12 particles with the Riesz repulsion 1/r⁹ in a periodic 3D cell

12 identical classical particles lie in a periodic cell of volume 12, which is a 1 : 1 : √2 box. They and their images interact by v(r) = 1/r⁹. Enclose e₀, the least value of the energy per particle e.

Bounds, including those on the frustration, are rounded outwards (lower ones down, upper ones up). Gaps come from the printed bounds.

The edges are 2.04, 2.04, 2.884, and the wave exp(2πik·x) with indices (n₁ n₂ n₃) has k² = q/8.32, where q = 2n₁² + 2n₂² + n₃². Take Ewald's split v = s + w with s = ∫ exp(−τr²) τ^(7/2) dτ/Γ(9/2) over τ > π, and let a hat denote the Fourier transform. Then e = b + ½ Σ s(r) + ½ Σ m ŵ(k). The first sum is over a particle's partners and images, averaged over particles, and the second over k ≠ 0, with m = |Σ exp(2πik·x)|²/144. The constant is b = [ŵ(0) − w(0)]/2 = 0.8246. Both sums are nonnegative, so e₀ ≥ 0.82.

A Bravais lattice fits if its reciprocal basis has integer indices with determinant ±12. The best found are:
basis | q | first three r (partners) | ½ Σ s | ½ Σ m ŵ | e, at most
(0 0 3) (2 0 −1) (1 2 1) | 9, 9, 11 | 1.02 (2), 1.14 (8), 1.178 (2) | 1.320 | 0.241 | 2.386
(2 0 −1) (0 0 3) (1 2 0) | 9, 9, 10 | 1.02 (2), 1.034 (2), 1.14 (4) | 1.4876 | 0.2506 | 2.563
(1 −1 −2) (1 0 3) (2 1 −1) | 8, 11, 11 | 1.02 (4), 1.178 (6), 1.317 (4) | 1.5173 | 0.2533 | 2.596
(2 0 0) (0 2 1) (1 0 3) | 8, 9, 11 | 1.02 (4), 1.14 (4), 1.178 (2) | 1.592 | 0.265 | 2.682
The best of 304 numerical descents is lower by 0.043. A particle's nearest partners average 6 at 1.08 and 6 at 1.18, and its verified energy gives e₀ ≤ 2.343.

Following Delsarte and Yudin, move a function g(x) = Σ g_k cos(2πk·x)/12 from the first sum to the second. Both stay nonnegative if g lies below s summed over images and g_k ≥ −ŵ(k), and the bound rises by [g₀ − g(0)]/2. Linear programs find g, and Taylor bounds on boxes prove the inequality. Gaps are relative to the 1.52 between b and the upper bound. Unused waves have g_k = 0, so their ½ Σ m ŵ is dropped, which is listed for the best trial on the same scale. The relaxed (dual) optimum can give an unused wave an impossible m ≤ −0.002, and the first with k² < 5.5 is named.
q up to | waves | lower bound | gap | dropped | violated | seconds
3 | 14 | 1.10 | 82% | 16% | m(0 0 2) = −0.60 | 0.2
6 | 36 | 1.864 | 32% | 16% | m(2 0 0) = −0.23 | 0.3
10 | 66 | 1.947 | 26% | 10% | m(0 0 4) = −0.45 | 0.5
20 | 204 | 2.227 | 7.6% | under 0.1% | m(3 0 2) = −0.25 | 0.9
30 | 358 | 2.271 | 4.7% | under 0.1% | m(4 0 0) = −0.10 | 1.3
40 | 536 | 2.271 | 4.7% | under 0.1% | m(2 2 5) = −0.024 | 1.2
So 2.271 ≤ e₀ ≤ 2.343.

Some waves of the best certificate, with m averaged over those related by symmetry (uncertified; 0 means zero within the solvers' tolerance):
indices | number | q | k | ŵ | ŵ + g_k | m, relaxed | m, trial
(0 0 1) | 2 | 1 | 0.347 | 2.89 | 8.21 | 0 | 0
(1 0 0) | 4 | 2 | 0.490 | 1.75 | 5.16 | 0 | 0
(1 0 1) | 8 | 3 | 0.600 | 1.08 | 3.13 | 0 | 0
(0 0 2) | 2 | 4 | 0.693 | 0.674 | 1.75 | 0 | 0
(1 1 0) | 4 | 4 | 0.693 | 0.674 | 1.64 | 0 | 0
(1 1 1) | 8 | 5 | 0.775 | 0.425 | 0.945 | 0 | 0
(1 0 2) | 8 | 6 | 0.849 | 0.270 | 0.368 | 0 | 0
(1 1 2) | 8 | 8 | 0.981 | 0.111 | 0 | 0.094 | 0.13
(2 0 0) | 4 | 8 | 0.981 | 0.111 | 0 | 0.034 | 0.13
(0 0 3) | 2 | 9 | 1.040 | 0.0717 | 0 | 0.10 | 0
(2 0 1) | 8 | 9 | 1.040 | 0.0717 | 0 | 0.11 | 0
(2 1 0) | 8 | 10 | 1.096 | 0.0465 | 0 | 0.19 | 0
(1 0 3) | 8 | 11 | 1.150 | 0.0302 | 0 | 0.27 | 0.38
(2 1 1) | 16 | 11 | 1.150 | 0.0302 | 0 | 0.19 | 0.38
(2 0 2) | 8 | 12 | 1.201 | 0.0197 | 0 | 0.22 | 0.25
(1 1 3) | 8 | 13 | 1.250 | 0.0129 | 0 | 0.15 | 0
(2 1 2) | 16 | 14 | 1.297 | 0.00844 | 0 | 0.13 | 0
(2 2 2) | 8 | 20 | 1.550 | 0.000694 | 0.036 | 0 | 0.13
Over all waves, and from unrounded values, the trial's ½ Σ (ŵ + g_k) m is 36% of the gap, with 25% from (2 2 2), and its pairs' s − g is the rest.

The infinite fcc crystal has e = 2.2084. This cell provably frustrates it, by between 0.062 and 0.14 per particle.